Forces and potentials from energy bounds for ¹A₁′ and ³E′ in He₃H₂⁶⁺ (trigonal bipyramid, R = 1.5 bohr)

Two electrons move in the continuum around fixed nuclei: H(1) and H(2) are the poles of a trigonal bipyramid with every edge R, and He(1), He(2) and He(3) go round its equator, where R = 1.5. In atomic units Ĥ = h₁ + h₂ + 1/r₁₂, with h = −∇²/2 − 1/r_H(1) − 1/r_H(2) − 2/r_He(1) − 2/r_He(2) − 2/r_He(3). Energies omit the nuclear repulsion, 6·2/1.5 + 3·4/1.5 + 1/2.449 ≈ 16.408. The point group is D3h, with H(1) at (0, 0, 1.22) and He(1) at (0.87, 0, 0) and the others placed by symmetry. In each of the sectors ¹A₁′ (totally symmetric) and ³E′ (transforming like x), the levels are E₀ ≤ E₁ ≤ …, with each multiplet counted once. What does an enclosure of E₀ prove about the exact state?

Bounds are rounded outwards (lower ones and ρ down, upper ones up), and the factor 2λ + 2c − s is rounded up. Relative widths come from the printed numbers.

Certified lower bounds on the levels of h include −6.787 (1a₁′), −5.416 (1e′), −3.623 (2a₁′), −3.231 (2e′) and −2.592 (3e′). Their sums bound the levels of Ĥ, as the repulsion is positive. Bazley's projection, 1/r₁₂ ≥ (Q r₁₂ Q)⁻¹ with Q spanned by the pairs of 35 orbitals, restores part of it:

sector | some low configurations without repulsion | Bazley's E₀ ≥ | Bazley's E₁ ≥
¹A₁′ | (1a₁′)² −13.574, (1e′)² −10.832, 1a₁′ 2a₁′ −10.410 | −12.635 | −9.921
³E′ | 1a₁′ 1e′ −12.203, 1a₁′ 2e′ −10.018, 1a₁′ 3e′ −9.379 | −11.524 | −9.409

A normalized ψ of K correlated Gaussians has λ = ⟨Ĥ⟩ and r = (Ĥ − λ)ψ. Even with half its kinetic energy, h is certified to stay above −9. So with T the electrons' kinetic energy and any s > 0, Ĥ + c ≥ (T + s)/2 for c = 18 + s/2. Given ρ ≤ E₁ and μ ≥ ⟨r|(Ĥ + c)⁻¹|r⟩, the weighted Temple inequality bounds λ − E₀ by ε = μ(ρ + c)/(ρ − λ). Where Bazley's bound on E₀ is closer, ε is the distance to that. The part χ of ψ orthogonal to the exact state lies above ρ and has ⟨χ|Ĥ − E₀|χ⟩ ≤ ε, so ‖χ‖² ≤ b = ε/(ρ − λ) and ⟨χ|T|χ⟩ ≤ τ = 2ε + (2λ + 2c − s)b. By hydrogen's inequality ⟨χ|1/r|χ⟩ ≤ ‖χ‖‖∇χ‖, its 1/r₁₂ is at most √(bτ), and its Σ1/r over both electrons twice that. For an operator A ≥ 0, √⟨A⟩ obeys the triangle inequality, so the exact mean lies between the two values (√⟨ψ|A|ψ⟩ ± √⟨χ|A|χ⟩)², once the larger is divided by 1 − b. Each step is rounded outwards, with μ covering the rounding of λ, and each ± has one more unit in its last digit for the rounding of the root before it. Each Σ1/r is averaged over equivalent centres.

¹A₁′ has ρ = −9.921, s = 5 and c = 20.5. Some smaller bases give:

K | λ | μ | ε | b | τ | √(T in ψ) ± √τ | exact T
8 | −12.5838 | 0.0174 | 0.0512 | 0.0193 | 0.312 | 1.838 ± 0.560 | [1.6, 5.9]
16 | −12.5903 | 0.00303 | 0.0121 | 0.00454 | 0.0734 | 1.841 ± 0.272 | [2.4, 4.5]
32 | −12.59148 | 0.000466 | 0.00185 | 0.000693 | 0.0112 | 1.841 ± 0.107 | [3.00, 3.80]

At K = 64 (45 s), λ = −12.591644 and μ = 4.83×10⁻⁵. Rounding up, ε = 0.000192, b = 0.000192/2.670644 = 7.19×10⁻⁵, τ = 2·0.000192 + 10.82·7.19×10⁻⁵ = 0.00117 and √(bτ) = 0.000291.

A | mean in ψ | its root ± √(bound in χ) | exact mean | relative width
T | 3.39117 | 1.8415 ± 0.0344 | [3.26, 3.52] | 7.7%
1/r₁₂ | 0.91078 | 0.9543 ± 0.0172 | [0.878, 0.944] | 7.2%
Σ1/r_H(1) | 1.51294 | 1.2300 ± 0.0243 | [1.45, 1.58] | 8.6%
Σ1/r_He(1) | 2.31128 | 1.5203 ± 0.0243 | [2.23, 2.39] | 6.9%

³E′ has ρ = −9.409, s = 5 and c = 20.5. Some smaller bases give:

K | λ | μ | ε | b | τ | √(T in ψ) ± √τ | exact T
8 | −11.491 | 0.0283 | 0.033 | 0.0159 | 0.274 | 2.190 ± 0.525 | [2.7, 7.5]
16 | −11.5043 | 0.00467 | 0.0197 | 0.00941 | 0.162 | 2.192 ± 0.404 | [3.1, 6.9]
32 | −11.50614 | 0.000851 | 0.00451 | 0.00216 | 0.0371 | 2.192 ± 0.194 | [3.9, 5.8]

At K = 64 (46 s), λ = −11.506449 and μ = 0.000122. Rounding up, ε = 0.000646, b = 0.000646/2.097449 = 0.000308, τ = 2·0.000646 + 12.99·0.000308 = 0.00530 and √(bτ) = 0.00128.

A | mean in ψ | its root ± √(bound in χ) | exact mean | relative width
T | 4.80479 | 2.1920 ± 0.0730 | [4.49, 5.14] | 14%
1/r₁₂ | 0.67927 | 0.8242 ± 0.0359 | [0.62, 0.74] | 18%
Σ1/r_H(1) | 1.40741 | 1.1863 ± 0.0507 | [1.28, 1.54] | 18%
Σ1/r_He(1) | 2.36261 | 1.5371 ± 0.0507 | [2.20, 2.53] | 14%

The total energy E is E₀ ∈ [λ − ε, λ] plus the centres' own [16.4082, 16.4083]. The virial theorem gives the force on a uniform stretch, −R dE/dR = E + ⟨T⟩:

state | E | E + ⟨T⟩ | dE/dR | the frame tends to
¹A₁′ | [3.8163, 3.8167] | [7.0763, 7.3367] | [−4.90, −4.71] | expand
³E′ | [4.9011, 4.9019] | [9.3911, 10.0419] | [−6.70, −6.26] | expand

The exact means are ordered (with overlapping ones in braces) as follows.
T: ¹A₁′ < ³E′
1/r₁₂: ³E′ < ¹A₁′
Σ1/r_H(1): {³E′, ¹A₁′}
Σ1/r_He(1): {³E′, ¹A₁′}